Using the spin of an open shell in a 2-RDM bound: 7 electrons in 6 orbitals of the isocyanato radical with its N–C–O angle at 180°

The isocyanato radical (CNO, SMILES [N]=C=O), with its N–C–O angle set to 180°. It lies in the xy plane. Bond lengths in Å: N–C 1.20; C–O 1.16. We keep 7 electrons in 6 localized ROHF/cc-pVDZ orbitals of the doublet, and freeze the other 14. Filled in the mean field: 1 = σ(N–C), 2 = sp(N), 3 = π(N–C). Half filled: 4 = pz(N) − pz(O). Empty: 5 = π*(N–C–O), 6 = σ*(N–C).

H = Σ h_pq E_pq + ½ Σ (pq|rs)(E_pq E_rs − δ_qr E_ps), where E_pq = a_p†a_q + b_p†b_q, and a and b annihilate up and down electrons. Our bounds are for this finite model, defined by these rounded integrals, with h_pq = h_qp, (pq|rs) = (qp|rs) = (rs|pq) and all others zero. All energies are in millihartree.
h11 = −4746, h22 = −3968, h33 = −3754, h44 = −3634, h55 = −2861, h66 = −3114, h12 = −178, h16 = −463, h26 = −86, h35 = −454
(11|11) = 853, (11|22) = 498, (11|33) = 611, (11|44) = 576, (11|55) = 545, (11|66) = 767, (22|22) = 763, (22|33) = 535, (22|44) = 542, (22|55) = 421, (22|66) = 538, (33|33) = 570, (33|44) = 506, (33|55) = 486, (33|66) = 592, (44|44) = 552, (44|55) = 440, (44|66) = 565, (55|55) = 530, (55|66) = 548, (66|66) = 751
(12|12) = 14, (13|13) = 84, (14|14) = 70, (15|15) = 28, (16|16) = 159, (23|23) = 58, (24|24) = 66, (25|25) = 41, (26|26) = 38, (34|34) = 23, (35|35) = 124, (36|36) = 36, (45|45) = 10, (46|46) = 32, (56|56) = 44
(11|12) = −22, (11|16) = 41, (11|26) = 64, (11|35) = 18, (22|12) = 21, (22|16) = 117, (22|26) = −55, (22|35) = 157, (33|12) = 10, (33|16) = 63, (33|26) = 27, (33|35) = 71, (44|12) = 16, (44|16) = 85, (44|26) = 19, (44|35) = 75, (55|12) = −12, (55|16) = −22, (55|26) = 37, (55|35) = −28, (66|12) = −15, (66|16) = 51, (66|26) = 45, (66|35) = 32
(12|16) = 30, (12|26) = −1, (12|35) = 28, (13|15) = −8, (13|23) = 33, (13|25) = 36, (13|36) = 12, (13|56) = 53, (14|24) = 36, (14|46) = 23, (15|23) = 16, (15|25) = 3, (15|36) = 29, (15|56) = −14, (16|26) = −21, (16|35) = 107, (23|25) = 46, (23|36) = 20, (23|56) = 14, (24|46) = 21, (25|36) = 8, (25|56) = 21, (26|35) = −24, (34|45) = 9

How cheaply can we narrow the window on the energy E of the lowest doublet, and how much comes from its spin alone? The variational 2-RDM (two-electron reduced density matrix) lower bound, or bootstrap, is a semidefinite program. Its unknowns are the one- and two-body moments (expectation values), and it minimizes ⟨H⟩ under conditions that the true state meets. The moments that it finds, the minimizer, need not be those of any state. They can be taken real, and averaged over spin rotations and the changes of orbitals' signs that leave H unchanged. For an open shell, averaging over rotations makes the program smaller but the bound weaker. We start with the sum rules ⟨N⟩ = 7, ⟨E_pq N⟩ = 7⟨E_pq⟩ and ⟨S²⟩ = ¾, and with ⟨O†O⟩ ≥ 0 for every O that removes two electrons (the P condition), adds two (Q) or moves one (G). Our plan from the start is to take the state with Sz = S in place of the average over rotations. In the first step we compare that with some cheap conditions, and then we set a target for the gap. At each later step we try further conditions, going on to larger ones, up to a limit, if none gains much. We shortlist them by their results, and from that list keep the cheapest that meets the target, or else the cheapest that gains at least half as much as the best.

For orbital 1, say, α1 = a1†a1, β1 = b1†b1, α1′ = 1 − α1, n1 = E11, m1 = 2 − n1, q1 = n1 − 1, S1 is its spin, and z1, s1 and d1 project on zero, single and double occupation. A configuration lists the number of electrons in each orbital. The upper bound comes from a trial state, here the lowest doublet eigenvector, at −17072.635. Its main configurations, with their weights rounded down, are 222100 97.4%, 220120 1.1%, 121111 0.59%, 221110 0.27%, 022102 0.20%, 211111 0.10%. Numbers are computed in floating point unless they are called proved. Proved bounds are rounded outwards. Unproved energies and gains can be off by 1 in their last digit, as we round them so that they add up. Working uses the printed numbers, an expectation value given without working uses the unrounded moments, and a 0 may be a small number rounded.

Step 1. P, Q and G give −17079.019, which leaves a gap of 6.384. We show a few of the moments, rounded, in units of 10⁻⁴. We mostly pick ones that differ a lot from the trial state's, or that a test below depends on.
moment | meaning | trial state | minimizer
d6 | σ*(N–C) doubly occupied | 28 | 41
q4 | excess electrons in orbital 4 | 0 | 202
s4 | orbital 4 singly occupied | 10000 | 9796
S3·S4 | spin correlation of π(N–C) and orbital 4 | 7 | 50
S4·S5 | spin correlation of orbital 4 and π*(N–C–O) | −20 | 12
E31E65 | electrons from σ(N–C) to π(N–C) and from π*(N–C–O) to σ*(N–C) | −198 | −241
E61E53 | electrons from σ(N–C) to σ*(N–C) and from π(N–C) to π*(N–C–O) | −1407 | −1484
Against the trial state, the minimizer changes the terms of H that move no electrons by +7.86. Among the others, it saves most on moving two electrons from σ(N–C) and π(N–C) to π*(N–C–O) and σ*(N–C) (−2.02), then a pair from sp(N) to π*(N–C–O) (−2.01), then an electron from sp(N) to σ*(N–C) (−1.99).

In this step we search separately for inequalities that involve the total spin, and reserve up to two numbered tests for them, even if other kinds of test promise more. To find the other numbered tests, we scan thousands of simple inequalities and equations at the minimizer, and pick a few that it breaks, favouring short ones with a large estimated gain. For contrast, we sometimes add one that it meets.

(1) While orbital 4 holds one electron, the other orbitals have spin 0 or 1, to make ½ in all. Then S4·S = ½(S² + S4² − (S − S4)²) is ¾ or −¼. So S4·S ≤ ¾ s4.
⟨S4·S⟩ = ⟨¾ s4 + S1·S4 + S2·S4 + S3·S4 + S4·S5 + S4·S6⟩ = ¾(9796) + 6 + (−11) + 50 + 12 + (−15) = 7389
⟨¾ s4 − S4·S⟩ = ¾(9796) − 7389 = −42, which is impossible. The trial state gives 19. Mixing in 42/61 ≈ 69% of the trial state would repair it, so alone it can close at most that much of the gap.

(2) Let T = S2 + S4, the spin of sp(N) and orbital 4, and R = S − T. They must couple to spin ½, so T·S = ½(S² + T² − R²) is 0 if T² = 0, and otherwise has these ranges: T² = ¾, −¼ to ¾; T² = 2, −½ to 1. So T² − T·S ≥ 0.
⟨T·R⟩ = ⟨S1·S2 + S2·S3 + S2·S5 + S2·S6 + S1·S4 + S3·S4 + S4·S5 + S4·S6⟩ = −4 + 12 + (−7) + (−9) + 6 + 50 + 12 + (−15) = 45
With T·S = T² + T·R, ⟨T² − T·S⟩ = ⟨−T·R⟩ = −45, which is impossible. The trial state gives 26.2.

Erdahl's T2 condition is ⟨O†O + OO†⟩ ≥ 0 for any sum O of products of a creator followed by two annihilators. The three-body terms cancel.
(3) This tests the amplitude for moving an electron from σ(N–C) to sp(N) with the T2 operators u = b6†a1a6, v = b1†a1a2 and w = b5†a3a6, writing (u,v) for ⟨u†v + vu†⟩.
(u,u) = ⟨α1α6β6′ + α1′α6′β6⟩ = ⟨α6 − α1′α6 + α1′β6 − α6β6⟩ = 71 − 62 + 39 − 41 = 7
(v,v) = ⟨α1β1′α2 + α1′β1α2′⟩ = ⟨β1′ − α1′β1′ + α1′α2′ − β1′α2′⟩ = 66 − 34 + 8 − 11 = 29
(w,w) = ⟨α3β5′α6 + α3′β5α6′⟩ = ⟨α6 + α3′β5 − α3′α6 − β5α6⟩ = 71 + 150 − 26 − 37 = 158
(u,v) = ⟨−a2†b6†b1a6⟩ = 19
(u,w) = ⟨−a3†b6†b5a1⟩ = 39
(v,w) = 0
For O = 6u − 3v − w, (O,O) = 36(7) + 9(29) + 158 − 36(19) − 12(39) + 6(0) = −481, which is impossible. The trial state gives 191.

T1 is like T2, but for products of three annihilators. Braces limit O to some orbitals. Three sets in braces give the orbitals for each of O's three factors. Doublet or quartet limits O to that spin. We can ask that a few orbitals have a positive reduced density matrix, with only the electron numbers and spins that the other orbitals can complete. Its higher moments are new unknowns, shared with any other condition on those orbitals.
A condition's cost is its number of Lagrange multipliers: one for an equation or inequality, and r(r + 1)/2 for each spin block with r rows, which makes 2034 for P, Q and G. Its least eigenvalue is that of its matrix at the current minimizer, in the moments' units, with a row for each distinct product of operators. Its gain is the rise in the bound when we add it and solve again. A density matrix has a row for each allowed state. Higher moments are chosen to make the least eigenvalue as large as possible, even where kept conditions share them.
Instead of averaging over rotations, we can take the member |ψ⟩ of the multiplet with Sz = S. Its up and down moments are then separate unknowns, the sum rules say that N↑ − 4, N↓ − 3 and S₊ = Σ a_p†b_p annihilate it, and each block has one change in Sz instead of one spin.
To search for good orbitals for a type of condition, we estimate the gains of many choices, solve with up to three of the most promising, and list the best. Other candidates may just take the orbitals of a numbered test. In all we solve with 14 conditions, and list 8.
condition | cost | least eigenvalue | gain
(1) alone | 1 | – | 0.207
(3) with any coefficients | 6 | −12 | 0.760
(2) for every choice of orbitals | 15 | – | 0.256
T2 on {5,6}†{1,2}{5,6} | 172 | −20 | 0.795
T1 on {1,2,5,6} | 220 | −17 | 1.208
quartet T2 on {1,2,5,6} | 300 | −14 | 1.062
density matrix of {1,2,3,6} | 846 | −0.60 | 2.702
P, Q and G for Sz = S | 5772 | – | 4.041
Taking Sz = S gains most in this table, but we put a low cap on the others' cost. Adding all of T1 instead would gain 4.783 at a cost of 2695. As planned, we take Sz = S from now on, and the gap falls to 2.343. We set a target of 0.2.

Step 2. The unit is now 10⁻⁵.
moment | meaning | trial state | minimizer
s4 | orbital 4 singly occupied | 100000 | 99439
α3 − β3 | spin density of π(N–C) | 265 | 645
α4 − β4 | spin density of orbital 4 | 99747 | 99107
S1·S5 | spin correlation of σ(N–C) and π*(N–C–O) | 143 | 198
E51E63 | electrons from σ(N–C) to π*(N–C–O) and from π(N–C) to σ*(N–C) | 1652 | 301

The negative eigenvalues of the whole T1 matrix, over spin orbitals, add up to −2229 in those units, with most weight on products of the orbitals 136 (14%), 156 (11%), 135 (8%) and 146 (7%). Those of T2 add up to −10651, led by 5†16 (5%), 3†16 (4%), 6†36 (4%) and 5†36 (3%).

(4) In a doublet, the spins of sp(N) and orbital 4 are correlated equally along every axis, since 3 S2z S4z − S2·S4 has spin 2, which can't couple ½ to ½.
⟨3 S2z S4z − S2·S4⟩ = ⟨−½ α2′α4 + ½ β2′α4 + ½ α2′β4 + a2†b4†b2a4 − ½ β2′β4⟩ = −½(200) + ½(279) + ½(47) + 29 − ½(276) = −46, which is impossible.

(5) The spin of π*(N–C–O) can couple to σ(N–C) only while that holds one electron, and S1·S5 is −¾ in a singlet and ¼ in a triplet. So S1·S5 ≤ ¼ s1.
⟨¼ s1 − S1·S5⟩ = ¼(611) − 198 ≈ −45, which is impossible. The trial state gives 22.5.

Spin-resolved P, Q and G count only the part of O|ψ⟩ whose spin equals its Sz = M ≥ 0. With O′ = [S₊, O] and O″ = [S₊, O′], its squared norm is ⟨O†O⟩ − ⟨O′†O′⟩/(2M + 2) + ⟨O″†O″⟩/(2(2M + 2)(2M + 3)).
(6) O = 2 b1†a4† − b2†a4† leads to M = ½, and has O′ = 2 a1†a4† − a2†a4† and O″ = 0.
⟨O†O⟩ = ⟨4 β1′ + β2′ − 4 β1′α4 − β2′α4 + 4 b2†b1 − 4 b2†b1α4⟩ = 4(605) + 330 − 4(576) − 279 + 4(190) − 4(226) = 23
⟨O′†O′⟩ = ⟨4 α1′ + α2′ − 4 α1′α4 − α2′α4 + 4 a2†a1 − 4 a2†a1α4⟩ = 4(591) + 203 − 4(512) − 200 + 4(162) − 4(147) = 379
So the part with that spin has a squared norm proportional to 3⟨O†O⟩ − ⟨O′†O′⟩ = 3(23) − 379 = −310, which is impossible. The trial state gives 64.

The quadrupole sum rules say that all two-body operators of spin 2 have zero expectation in a doublet.
We solve with 14 conditions, and list 10.
condition | cost | least eigenvalue | gain
density matrix of {1,5} | 26 | – | 0.030
(5) for every choice of orbitals | 30 | – | 0.029
T1 on {1,2,6} | 92 | −63 | 0.165
quadrupole sum rules | 120 | – | 0.177
density matrix of {1,2,6} | 218 | – | 0.406
T1 on {6}{1,2,5}{1,2,6} | 222 | −67 | 0.210
spin-resolved P | 786 | −30 | 0.037
spin-resolved Q | 786 | −50 | 0.102
T2 on {3,5,6}†{1}{2,5,6} | 846 | −94 | 0.232
spin-resolved G | 3294 | −85 | 0.448
We keep the density matrix of {1,2,6}, and the gap falls to 1.937.

Step 3. The unit is now 10⁻⁴.
moment | meaning | trial state | minimizer
s4 | orbital 4 singly occupied | 10000 | 9951
z2 | sp(N) empty | 7 | 11
α3 − β3 | spin density of π(N–C) | 26 | 58
α4 − β4 | spin density of orbital 4 | 9975 | 9919
E51E63 | electrons from σ(N–C) to π*(N–C–O) and from π(N–C) to σ*(N–C) | 165 | 89

The negative eigenvalues of T1 add up to −200, led by 136 (14%), 156 (10%), 135 (8%) and 146 (6%). Those of T2 add up to −961, led by 5†16 (5%), 5†36 (4%), 6†36 (4%) and 3†16 (3%).

(7) X = α2′ + β4 − β2′ takes integer values, so X(X − 1) ≥ 0.
⟨½X(X − 1)⟩ = ⟨β2′ − α2′β2′ + α2′β4 − β2′β4⟩ = 31 − 11 + 1 − 26 = −5, which is impossible. The trial state gives 6.8.

(8) In a doublet, the spins of σ(N–C) and orbital 4 are correlated equally along every axis, since S1·S4 − 3 S1z S4z has spin 2, which can't couple ½ to ½.
⟨S1·S4 − 3 S1z S4z⟩ = ⟨½ α1′α4 − ½ β1′α4 − ½ α1′β4 − a1†b4†b1a4 + ½ β1′β4⟩ = ½(51) − ½(58) − ½(14) − 3 + ½(9) = −9, which is impossible.

We solve with 22 conditions, and list 12. From a long list like this one we also drop some at random, but never the best of all.
condition | cost | least eigenvalue | gain
density matrix of {2,4} | 26 | – | 0.018
quadrupole sum rules | 120 | – | 0.183
T1 on {1,3,5,6} | 620 | −9.1 | 0.229
spin-resolved Q | 786 | −4.4 | 0.078
spin-resolved P | 786 | −3.1 | 0.032
T2 on {1,2,6}†{4}{1,2,6} | 846 | −9.1 | 0.139
density matrices of {1,2,4}, {1,3,5}, {1,5,6} and {2,4,6} | 872 | – | 0.387
T2 on {1,3,5,6}†{1}{1,2,5,6} | 1796 | −8.2 | 0.241
T1 on {1,2,6}{1,5,6}{2,3,5,6} | 2090 | −14 | 1.045
T1 on {1,2,3,5,6} | 2660 | −15 | 1.259
spin-resolved G | 3294 | −7.2 | 0.329
T2 on {1,5,6}†{1,3,5,6}{1,3,5,6} | 4764 | −11 | 0.396
We keep T1 on {1,2,6}{1,5,6}{2,3,5,6}, and the gap falls to 0.892.

Step 4. The unit is now 10⁻⁵.
moment | meaning | trial state | minimizer
q4 | excess electrons in orbital 4 | 0 | 126
s4 | orbital 4 singly occupied | 100000 | 99869
m3n5 | holes in π(N–C) times electrons in π*(N–C–O) | 5736 | 5937
α3 − β3 | spin density of π(N–C) | 265 | 356
α4 − β4 | spin density of orbital 4 | 99747 | 99557
Against the trial state, the minimizer changes the terms of H that move no electrons by +1.66. Among the others, it saves most on moving two electrons from σ(N–C) and π(N–C) to π*(N–C–O) and σ*(N–C) (−1.13), then an electron from sp(N) to σ*(N–C) (−0.34).

The negative eigenvalues of T1 add up to −483, led by 146 (19%), 335 (12%), 355 (8%) and 155 (6%). Those of T2 add up to −3066, led by 1†16 (5%), 1†15 (4%), 3†16 (4%) and 6†36 (3%).

(9) X = α4 + β4 + β6 − 1 takes integer values, so X(X − 1) ≥ 0.
⟨½X(X − 1)⟩ = ⟨1 − α4 − β4 − β6 + α4β4 + α4β6 + β4β6⟩ = 100000 − 99842 − 285 − 676 + 129 + 617 + 38 = −19, which is impossible. The trial state gives 0.

(10) This tests the amplitude for moving a pair from sp(N) to π(N–C) with the T1 operators u = a3b3a5, v = b1a3a6 and w = a2b2a5.
(u,u) = ⟨α3β3α5 + α3′β3′α5′⟩ = ⟨α5 + α3′β3′ − α3′α5 − β3′α5⟩ = 1795 + 1226 − 1544 − 1414 = 63
(v,v) = ⟨β1α3α6 + β1′α3′α6′⟩ = ⟨α6 + β1′α3′ − β1′α6 − α3′α6⟩ = 702 + 254 − 291 − 170 = 495
(w,w) = ⟨α2β2α5 + α2′β2′α5′⟩ = ⟨α5 + α2′β2′ − α2′α5 − β2′α5⟩ = 1795 + 94 − 112 − 127 = 1650
(u,v) = ⟨−a6†b1†b3a5⟩ = 121
(u,w) = ⟨a3†b3†b2a2⟩ = 311
(v,w) = 0
For O = 5u − v − w, (O,O) = 25(63) + 495 + 1650 − 10(121) − 10(311) + 2(0) = −600, which is impossible. The trial state gives 457.

We solve with 18 conditions, and list 12.
condition | cost | least eigenvalue | gain
(9) alone | 1 | – | 0.004
(10) with any coefficients | 6 | −23 | 0.007
(9) for every choice of orbitals | 30 | – | 0.004
quadrupole sum rules | 120 | – | 0.059
spin-resolved Q | 786 | −18 | 0.036
spin-resolved P | 786 | −12 | 0.012
T1 on {4,5}{3,4,6}{1,3,5,6} | 1572 | −24 | 0.017
T1 on {1,2,3,5,6} | 2660 | −40 | 0.214
spin-resolved G | 3294 | −36 | 0.127
T2 on {1,2,6}†{3,5}{1,2,6} | 3312 | −35 | 0.196
all of T1 | 8610 | −73 | 0.303
T2 on {1,2,3,5,6}†{1,5,6}{1,3,5,6} | 12060 | −35 | 0.217
We keep T1 on {1,2,3,5,6}, and the gap falls to 0.678.

Step 5. The unit is now 10⁻⁴.
moment | meaning | trial state | minimizer
q4 | excess electrons in orbital 4 | 0 | 12
s4 | orbital 4 singly occupied | 10000 | 9987
α3 − β3 | spin density of π(N–C) | 26 | 34
α4 − β4 | spin density of orbital 4 | 9975 | 9958
E61E53 | electrons from σ(N–C) to σ*(N–C) and from π(N–C) to π*(N–C–O) | −1407 | −1439

The negative eigenvalues of T1 add up to −22, led by 146 (23%), 446 (10%), 455 (10%) and 445 (10%). Those of T2 add up to −186, led by 1†16 (5%), 3†16 (5%), 5†16 (4%) and 6†16 (3%).

(11) In a doublet, the spins of orbital 4 and π*(N–C–O) are correlated equally along every axis, since 3 S4z S5z − S4·S5 has spin 2, which can't couple ½ to ½.
⟨3 S4z S5z − S4·S5⟩ = ⟨½ α4α5 − ½ β4α5 − ½ α4β5 + a4†b5†b4a5 + ½ β4β5⟩ = ½(163) − ½(17) − ½(178) + 13 + ½(1) = −2.5, which is impossible.

(12) The spin of σ(N–C) can't pair fully with π(N–C) and σ*(N–C) at once. They have spin j ≤ 1, and its product with a spin ½ is at least −(j + 1)/2. So S1·(S3 + S6) ≥ −s1.
⟨s1 + S1·S3 + S1·S6⟩ = 66 + (−27) + (−36) = 3, so it holds. The trial state gives 6.8.

T2′ extends T2 by letting each of its two squares add its own single annihilators, on any of the same orbitals, to O.
We solve with 10 conditions, and list 9.
condition | cost | least eigenvalue | gain
quadrupole sum rules | 120 | – | 0.052
density matrix of {1,3,6} | 218 | – | 0.026
density matrices of all pairs | 390 | – | 0.005
spin-resolved Q | 786 | −0.96 | 0.015
spin-resolved P | 786 | −0.85 | 0.007
spin-resolved G | 3294 | −2.6 | 0.085
all of T1 | 8610 | −4.7 | 0.089
T2 on {1,2,3,5,6}†{1,3,5,6}{1,3,5,6} | 13140 | −2.4 | 0.110
T2′ on {1,2,3,5,6}†{1,2,5,6}{1,3,5,6} | 33350 | −6.2 | 0.516
We keep T2′ on {1,2,3,5,6}†{1,2,5,6}{1,3,5,6}, and the gap falls to 0.162.

That meets the target. All three spin-resolved conditions and the quadrupole sum rules, in place of our additions, would leave 1.695. Leaving out each addition in turn would lose 0.000, 0.000, 0.012 and 0.516. So T1 on {1,2,3,5,6}, the costliest that the target can spare, could now be dropped, which would save 2660 and leave a gap of 0.174. For comparison, P, Q and G for Sz = S would leave 0.629 with all of T1 at a cost of 8610, or 0.026 with all of T2′ at a cost of 109632.

For the conditions that we kept, the Lagrange multipliers write H as a constant plus terms with nonnegative expectation values (a sum-of-squares certificate, too long to print). Rounding them and the trial state, checking in exact arithmetic and rounding the result outwards proves −17072.798 ≤ E ≤ −17072.634.
Evaluating the certificate in the trial state shows where the remaining gap is, rounded so as to add up: 0.004 in P, 0.007 in Q, 0.067 in G, 0.008 in T1 on {1,2,3,5,6} and 0.076 in T2′ on {1,2,3,5,6}†{1,2,5,6}{1,3,5,6}. The other conditions have under 0.001 each.